Periodic minorants for the fluxonium potential 2φ² + cos φ − 0.5 cos 2φ

A Josephson junction shunted by an inductor, at half a flux quantum, has H = 4n² + V in units of its charging energy, with V = 2φ² + cos φ − 0.5 cos 2φ. Here n = −i d/dφ, and φ runs over the whole line. Bound the two lowest levels, E₀ and E₁.

Bounds, including those on π² and E₁ − E₀, are rounded outwards (lower ones down, upper ones up). Gaps come from the printed numbers.

Replacing the cosines by −1.5 leaves an oscillator of frequency √32, so E₀ ≥ 1.32 and E₁ ≥ 6.98. To do better, take a whole number M, put z = cos(φ/M), and keep the first J of the positive terms in φ² = M²[2(1 − z) + (1/3)(1 − z)² + (4/45)(1 − z)³ + …], for |φ| ≤ πM. Neumann cuts at ±πM only lower the levels, so in each parity the lesser of the inner level and the least V outside is a lower bound. With M = 2, V > 76.9 outside, as π² > 9.8, and J = 1 gives V ≥ −4z⁴ + 6z² − 16z + 14.5 inside. The inner problem's lowest even and odd states ψ have the sign of a factor G, so μₜ = ∫zᵗGψ dφ are moments of a positive measure (Handy and Bessis). Write (H − E)Gh(z) = GR, with primes for d/dz. Then ∫GRψ dφ = 0 is their recursion.
For E₀, with G = 1 and μ₀ = 1:
  R = (z² − 1)h″ + zh′ + (−4z⁴ + 6z² − 16z + 14.5 − E)h
  −4μₜ₊₄ + 6μₜ₊₂ − 16μₜ₊₁ + [0.5(2t² + 29) − E]μₜ − t(t − 1)μₜ₋₂ = 0
  μ₄ = 3.625 − 0.25E − 4μ₁ + 1.5μ₂
  μ₅ = 3.875μ₁ − 0.25Eμ₁ − 4μ₂ + 1.5μ₃
  μ₆ = (79 − 6E − 96μ₁ + 110μ₂ − 4Eμ₂ − 64μ₃)/16
At E = 3.1,
  h = z⁴ + 0.4z² + 0.3z + 0.24
  h′ = 4z³ + 0.8z + 0.3
  h″ = 12z² + 0.8
  R = −4z⁸ + 4.4z⁶ − 17.2z⁵ + 28.84z⁴ − 4.6z³ − 9.2z² − 0.12z + 1.936
R is positive for −1 < z < 1. As h > 0 too, the local energy E + R/h exceeds E, and E₀ > 3.1 (Barta).
For E₁, with G = sin(φ/4) and μ₀ = 1:
  R = (z² − 1)h″ + (2z + 1)h′ + (−4z⁴ + 6z² − 16z + 14.75 − E)h
  −4μₜ₊₄ + 6μₜ₊₂ − 16μₜ₊₁ + [0.25(4t² + 4t + 59) − E]μₜ + tμₜ₋₁ − t(t − 1)μₜ₋₂ = 0
  μ₄ = (59 − 4E − 64μ₁ + 24μ₂)/16
  μ₅ = (4 + 67μ₁ − 4Eμ₁ − 64μ₂ + 24μ₃)/16
  μ₆ = (161 − 12E − 176μ₁ + 238μ₂ − 8Eμ₂ − 128μ₃)/32
At E = 8.44,
  h = z⁶ + z⁴ + 1.8z³ + 2.65z² + 1.7z + 0.58
  h′ = 6z⁵ + 4z³ + 5.4z² + 5.3z + 1.7
  h″ = 30z⁴ + 12z² + 10.8z + 5.3
  R = −4z¹⁰ + 2z⁸ − 23.2z⁷ + 43.71z⁶ − 6z⁵ − 18.91z⁴ + 4.758z³ + 2.3015z² − 0.653z + 0.0598
R is positive for −1 < z < 1, with minimum 0.0054 at z ≈ 0.614. Also h > 0, so E₁ > 8.44.

The table has the best bounds found for other M and J too, each with an exactly checked h. Diagonalization guides the choice of M, E and the highest moment, and the times leave out the lower orders run first. The gap is from E₀'s lower bound to its best upper bound, which is given below, relative to E₁ − E₀ ≈ 5.49.

M | J | highest moment in either parity | E₀ ≥ | E₁ ≥ | gap | seconds
2 | 1 | 16 | 3.336 | 8.50 | 0.013 | 0.2
2 | 2 | 16 | 3.3991 | 8.836 | 0.0014 | 0.3
3 | 1 | 20 | 3.376 | 8.72 | 0.0056 | 0.5
3 | 3 | 24 | 3.40672 | 8.8923 | 2.6×10⁻⁵ | 0.7
4 | 4 | 32 | 3.4068607 | 8.893613 | 3.4×10⁻⁷ | 2
5 | 8 | 40 | 3.40686200 | 8.893635107 | 1.1×10⁻⁷ | 3

For M = 3 and J = 3 the potential is −16z⁶ + 24z⁴ + 2.4z³ + 1.8z² − 55.8z + 44.1. Moments up to z⁸, z¹², z¹⁶, z²⁰ and z²⁴ give E₀ ≥ 2.3, 3.362, 3.4057, 3.40670 and 3.40672.

From above, a Gaussian of variance v, and φ times it, have the energies
  1/v + 2v + exp(−0.5v) − 0.5 exp(−2v)
  3/v + 6v + (1 − v) exp(−0.5v) − 0.5(1 − 4v) exp(−2v)

oscillator states of each parity | v | E₀ ≤ | E₁ ≤
1 | 0.7 | 3.4100 | 8.920
4 | 0.5 | 3.406874 | 8.893726
12 | 0.5 | 3.40686258 | 8.893635118
45 | 0.3 | 3.40686258 | 8.893635118

So the best bounds put the transition energy E₁ − E₀ in [5.486772527, 5.486773118].